Temple's inequality for a sum of exponentials

(a) A particle in three dimensions has H = −∇² + V with V = −12e^(−r) − 10e^(−2r) (ħ²/2m = 1). E₀ is its lowest energy. Enclose E₀ from the mean and variance of H in simple states, with a proved bound on the next level.
(b) As in (a), with V = −36e^(−r) − 10e^(−2r).

Bounds are rounded outwards (lower ones down, upper ones up), ρ is rounded down, and energy variances are rounded up. Gaps and percentages come from the rounded numbers as printed.

(a) The ground state has no node, so work among s states. On u = rψ, with u(0) = 0, H acts as −u″ + Vu. Put z = 1 − e^(−r) ∈ (0, 1), so that z′ = 1 − z and V = −22 + 32z − 10z².

Let E₁ be the bottom of the rest of the spectrum in this sector. The Hulthén potential V₀ = −9/z has levels eₙ = −(9 + (n + 1)²)²/(2n + 2)² while (n + 1)² < 9, and a continuum from −9. Since
  z(V − V₀ − 25/3) = 9 − 91z/3 + 32z² − 10z³ = (z − 2/3)²(143/12 − 10z) + (27/4)(z − 20/27)² ≥ 0
min–max gives E₁ ≥ −169/16 + 25/3 = −107/48.

If E₁ ≥ ρ, then (H − E₀)(H − ρ) ≥ 0, so a state of mean energy η < ρ and variance σ² gives Temple's bounds η − σ²/(ρ − η) ≤ E₀ ≤ η. Take ρ = −7/3.

For u = φ = z e^(−r), (H + 26)u = (3/z + 32z − 10z²)φ. Averaging over the normalized φ², ⟨zⁿ⁺¹⟩/⟨zⁿ⟩ = (n + 3)/(n + 5), so ⟨1/z²⟩ = 6, ⟨1/z⟩ = 2, ⟨z⟩ = 3/5, ⟨z²⟩ = 2/5, ⟨z³⟩ = 2/7 and ⟨z⁴⟩ = 3/14. Then
  (u, (H + 26)u) = ⟨3/z + 32z − 10z²⟩ = 6 + 96/5 − 4 = 106/5
  ‖(H + 26)u‖² = ⟨9/z² + 192 − 60z + 1024z² − 640z³ + 100z⁴⟩ = 54 + 192 − 36 + 2048/5 − 1280/7 + 150/7 = 16036/35
so η = −26 + 106/5 = −24/5 and σ² = 16036/35 − (106/5)² = 1528/175. Thus E₀ ≥ −24/5 − (1528/175)/(−7/3 + 24/5) = −2160/259 > −8.340.

For u = (1 + 3z)φ with φ = z e^(−2r), (H + 5)u = (−1/z + 16 − 67z + 86z² − 30z³)φ. Averaging over the normalized φ², ⟨zⁿ⁺¹⟩/⟨zⁿ⟩ = (n + 3)/(n + 7), so ⟨1/z²⟩ = 15, ⟨1/z⟩ = 3, ⟨z⟩ = 3/7, ⟨z²⟩ = 3/14, ⟨z³⟩ = 5/42, ⟨z⁴⟩ = 1/14, ⟨z⁵⟩ = 1/22 and ⟨z⁶⟩ = 1/33. Then
  ‖u‖² = ⟨1 + 6z + 9z²⟩ = 1 + 18/7 + 27/14 = 11/2
  (u, (H + 5)u) = ⟨−1/z + 13 − 19z − 115z² + 228z³ − 90z⁴⟩ = −3 + 13 − 57/7 − 345/14 + 190/7 − 45/7 = −29/14
  ‖(H + 5)u‖² = ⟨1/z² − 32/z + 390 − 2316z + 7301z² − 12484z³ + 11416z⁴ − 5160z⁵ + 900z⁶⟩ = 15 − 96 + 390 − 6948/7 + 3129/2 − 31210/21 + 5708/7 − 2580/11 + 300/11 = 191/66
so η = −5 + (−29/14)/(11/2) = −414/77 and σ² = (191/66)/(11/2) − (29/77)² < 0.385. Thus E₀ ≥ −414/77 − 0.385/(−7/3 + 414/77) > −5.504.

So −5.504 ≤ E₀ ≤ −5.376, a gap of 2.4% of the binding energy. Numerically (uncertified) E₀ ≈ −5.3872. On the same scale the lower bounds −8.340 and −5.504 miss it by 55% and 2.2%, and the upper bounds −4.800 and −5.376 by 11% and 0.21%. By Eckart's inequality the last state has a squared overlap of at least (ρ − η)/(ρ − E₀) ≥ (703/231)/(−7/3 + 5.504) ≥ 0.959 with the true one.

(b) Put z = 1 − e^(−r) ∈ (0, 1), so that z′ = 1 − z and V = −46 + 56z − 10z².

The Hulthén potential V₀ = −11/z has levels eₙ = −(11 + (n + 1)²)²/(2n + 2)² while (n + 1)² < 11, and a continuum from −11. Since
  z(V − V₀ − 11/8) = 11 − 379z/8 + 56z² − 10z³ = (z − 1/2)²(655/16 − 10z) + (81/16)(z − 7/18)² ≥ 0
min–max gives E₁ ≥ −225/16 + 11/8 = −203/16.

Take ρ = −203/16.

For u = φ = z e^(−3r/2), (H + 209/4)u = (4/z + 56z − 10z²)φ. Averaging over the normalized φ², ⟨zⁿ⁺¹⟩/⟨zⁿ⟩ = (n + 3)/(n + 6), so ⟨1/z²⟩ = 10, ⟨1/z⟩ = 5/2, ⟨z⟩ = 1/2, ⟨z²⟩ = 2/7, ⟨z³⟩ = 5/28 and ⟨z⁴⟩ = 5/42. Then
  (u, (H + 209/4)u) = ⟨4/z + 56z − 10z²⟩ = 10 + 28 − 20/7 = 246/7
  ‖(H + 209/4)u‖² = ⟨16/z² + 448 − 80z + 3136z² − 1120z³ + 100z⁴⟩ = 160 + 448 − 40 + 896 − 200 + 250/21 = 26794/21
so η = −209/4 + 246/7 = −479/28 and σ² = 26794/21 − (246/7)² = 6010/147. Thus E₀ ≥ −479/28 − (6010/147)/(−203/16 + 479/28) = −31313/1188 > −26.36.

For u = (1 + 4z)φ with φ = z e^(−3r), (H + 19)u = (−1/z + 29 − 152z + 214z² − 40z³)φ. Averaging over the normalized φ², ⟨zⁿ⁺¹⟩/⟨zⁿ⟩ = (n + 3)/(n + 9), so ⟨1/z²⟩ = 28, ⟨1/z⟩ = 4, ⟨z⟩ = 1/3, ⟨z²⟩ = 2/15, ⟨z³⟩ = 2/33, ⟨z⁴⟩ = 1/33, ⟨z⁵⟩ = 7/429 and ⟨z⁶⟩ = 4/429. Then
  ‖u‖² = ⟨1 + 8z + 16z²⟩ = 1 + 8/3 + 32/15 = 29/5
  (u, (H + 19)u) = ⟨−1/z + 25 − 36z − 394z² + 816z³ − 160z⁴⟩ = −4 + 25 − 12 − 788/15 + 544/11 − 160/33 = 59/55
  ‖(H + 19)u‖² = ⟨1/z² − 58/z + 1145 − 9244z + 35596z² − 67376z³ + 57956z⁴ − 17120z⁵ + 1600z⁶⟩ = 28 − 232 + 1145 − 9244/3 + 71192/15 − 134752/33 + 57956/33 − 119840/429 + 6400/429 = 10167/715
so η = −19 + (59/55)/(29/5) = −6002/319 and σ² = (10167/715)/(29/5) − (59/319)² < 2.42. Thus E₀ ≥ −6002/319 − 2.42/(−203/16 + 6002/319) > −19.21.

So −19.21 ≤ E₀ ≤ −18.81, a gap of 2.1% of the binding energy. Numerically (uncertified) E₀ ≈ −18.908. On the same scale the lower bounds −26.36 and −19.21 miss it by 39% and 1.6%, and the upper bounds −17.10 and −18.81 by 9.6% and 0.52%. By Eckart's inequality the last state has a squared overlap of at least (ρ − η)/(ρ − E₀) ≥ (31275/5104)/(−203/16 + 19.21) ≥ 0.939 with the true one.